Delsarte–Yudin bounds for 56 pure states on ℂP² with the Coulomb repulsion 1/r

N = 56 pure states of a system with 3 levels act as classical particles. Unit vectors x and y have the distance r = √(1 − |⟨x,y⟩|²). The energy E sums 1/r over all 1540 pairs, and E₀ is its minimum.

Bounds are rounded outwards (lower ones down, upper ones up). Gaps come from the printed bounds, and shares of the gap are rounded so that they add up.

With t = |⟨x,y⟩|², a pair has f(t) = 1/(1 − t)^(1/2). The zonal polynomials of ℂP² are P₁ = (3t − 1)/2, P₂ = (10t² − 8t + 1)/3, P₃ = (35t³ − 45t² + 15t − 1)/4, P₄ = (126t⁴ − 224t³ + 126t² − 24t + 1)/5, P₅ = (462t⁵ − 1050t⁴ + 840t³ − 280t² + 35t − 1)/6, … By the addition theorem, each structure factor S_k = 1 + (1/28) Σ_pairs P_k(t) is a sum of squares. For h = Σ c_k P_k,
E = 1568 c₀ − 28 h(1) + Σ_pairs (f − h) + 28 Σ_(k≥1) c_k S_k,
so E₀ ≥ 1568 c₀ − 28 h(1) if h ≤ f and c₁, c₂, … ≥ 0.

Where should h touch f? The uniform moments are ⟨t^j⟩ = 1/3, 1/6, 1/10, 1/15, 1/21, … If S₁ to S_m vanished, a particle's 55 partners would have Σ t^j = 56⟨t^j⟩ − 1 = 53/3, 25/3, 23/5, 41/15, 5/3, … up to j = m. Rule m, the Gauss or Radau quadrature for these sums, puts w partners at each root t of a polynomial. As f's derivatives are nonnegative, its Hermite interpolant there is an h ≤ f. Each has c_k ≥ 0, and proves E₀ ≥ 28 Σ w f. The last column is the rule's own 1 + Σ w P_(m+1)(t), which no real configuration can make negative. All entries are calculated from the unrounded t and w.
m | polynomial | t (w) | f(t) | lower bound | S_(m+1)
1 | 165t − 53 | 0.321 (55) | 1.214 | 1869.1 | −8.9
2 | t(53t − 25) | 0 (17.55), 0.472 (37.45) | 1.000, 1.376 | 1934.1 | −5.9
3 | 235t² − 170t + 19 | 0.138 (32.48), 0.585 (22.52) | 1.077, 1.553 | 1958.73 | −2.0
4 | t(95t² − 80t + 13) | 0 (7.18), 0.220 (30.05), 0.622 (17.77) | 1.000, 1.132, 1.627 | 1963.20 | 0.43
At m = 5, 175t³ − 135t² + 15t + 1 has a root outside (0, 1). Rule 4 has S₆ = 4.6, S₇ = −1.3, S₈ = 0.81, S₉ = 1.1, S₁₀ = 1.5.

For an explicit h of degree 4, round the nodes to 0, 0.2, 0.2, 0.6, 0.6 (doubled where h is tangent). Calculated unrounded and shown to 5 decimals, f's divided differences are
order 0: 1, 1.11803, 1.11803, 1.58114, 1.58114
order 1: 0.59017, 0.69877, 1.15776, 1.97642
order 2: 0.54301, 1.14748, 2.04665
order 3: 1.00745, 2.24794
order 4: 2.06748
h = 1 + 0.59017t + 0.54301t(t − 0.2) + 1.00745t(t − 0.2)² + 2.06748t(t − 0.2)²(t − 0.6)
= 1 + 0.47225t + 0.71892t² − 1.06003t³ + 2.06748t⁴
= 1.30906 + 0.90433 P₁ + 0.60426 P₂ + 0.29891 P₃ + 0.08204 P₄.
Here f − h = t(t − 0.2)²(t − 0.6)² f⁽⁵⁾(ξ)/120 ≥ 0, h(1) = 3.1986 and E₀ ≥ 1963.0.

Rule 4 violates S₇ ≥ 0. Linear programs go further, with h ≤ f proved in interval arithmetic.
degree | k > 4 held at S_k ≈ 0 | nearest shells t (w) with w ≥ 0.01, uncertified | lower bound | next S_k ≤ −0.002 (k ≤ 18) | seconds
7 | 7 | 0.023 (9.57), 0.236 (28.13), 0.625 (17.3) | 1963.42 | S₈ = −0.47 | 0.05
8 | 7, 8 | 0.084 (7.7), 0.249 (25.41), 0.627 (17.07) | 1963.506 | – | 0.06

The best of 1000 numerical descents has, numerically, 15 kinds of site, with t from 0 to 0.702. Its verified energy gives 1963.506 ≤ E₀ ≤ 1964.491. Random positions average 2053.33, so the correlation energy (the amount that the upper bound saves) is 88.84. Relative to the correlation energy, the gap is 107% at degree 1, 34% at 2, 6.5% at 3, 1.5% at 4, 1.2% at 7 and 1.1% at 8.

Of the remaining gap of 0.985, Σ (f − h) supplies 59.0% (all shares are uncertified, and from unrounded values). Here the trial's pairs are assigned to the relaxed optimum's nearest shell in t:
r | partners, relaxed | partners, trial | share of gap
0.611 | 17.1 | 17.46 | 49.4%
0.867 | 25.4 | 22.5 | 8.6%
0.957 | 7.70 | 9.86 | 0.6%
1.000 | 4.82 | 5.18 | 0.4%
The S_k supply 41.0%. Forbidding P_k at degree 8 adds the last column to the relative gap. A 0 means zero within the solvers' tolerance.
k | c_k | relaxed S_k | trial S_k | share of gap | loss
1 | 0.912 | 0 | 4.2×10⁻⁶ | under 0.1% | 388%
2 | 0.620 | 0 | 0.0011 | 2.0% | 90%
3 | 0.317 | 0 | 0.0024 | 2.2% | 30%
4 | 0.0925 | 0 | 0.034 | 9.0% | 4.2%
5 | 0 | 0.76 | 1.2 | 0% | 0
6 | 0 | 3.6 | 2.5 | 0% | 0
7 | 0.0133 | 0 | 0.41 | 15.5% | 0.34%
8 | 0.00752 | 0 | 0.57 | 12.3% | 0.094%

No slack term can exceed the gap, so a ground state has every r ≥ 0.26 (by interval bounds on the last f − h; the trial's least is 0.546) and S₁ ≤ 0.985/(28c₁) ≤ 0.039.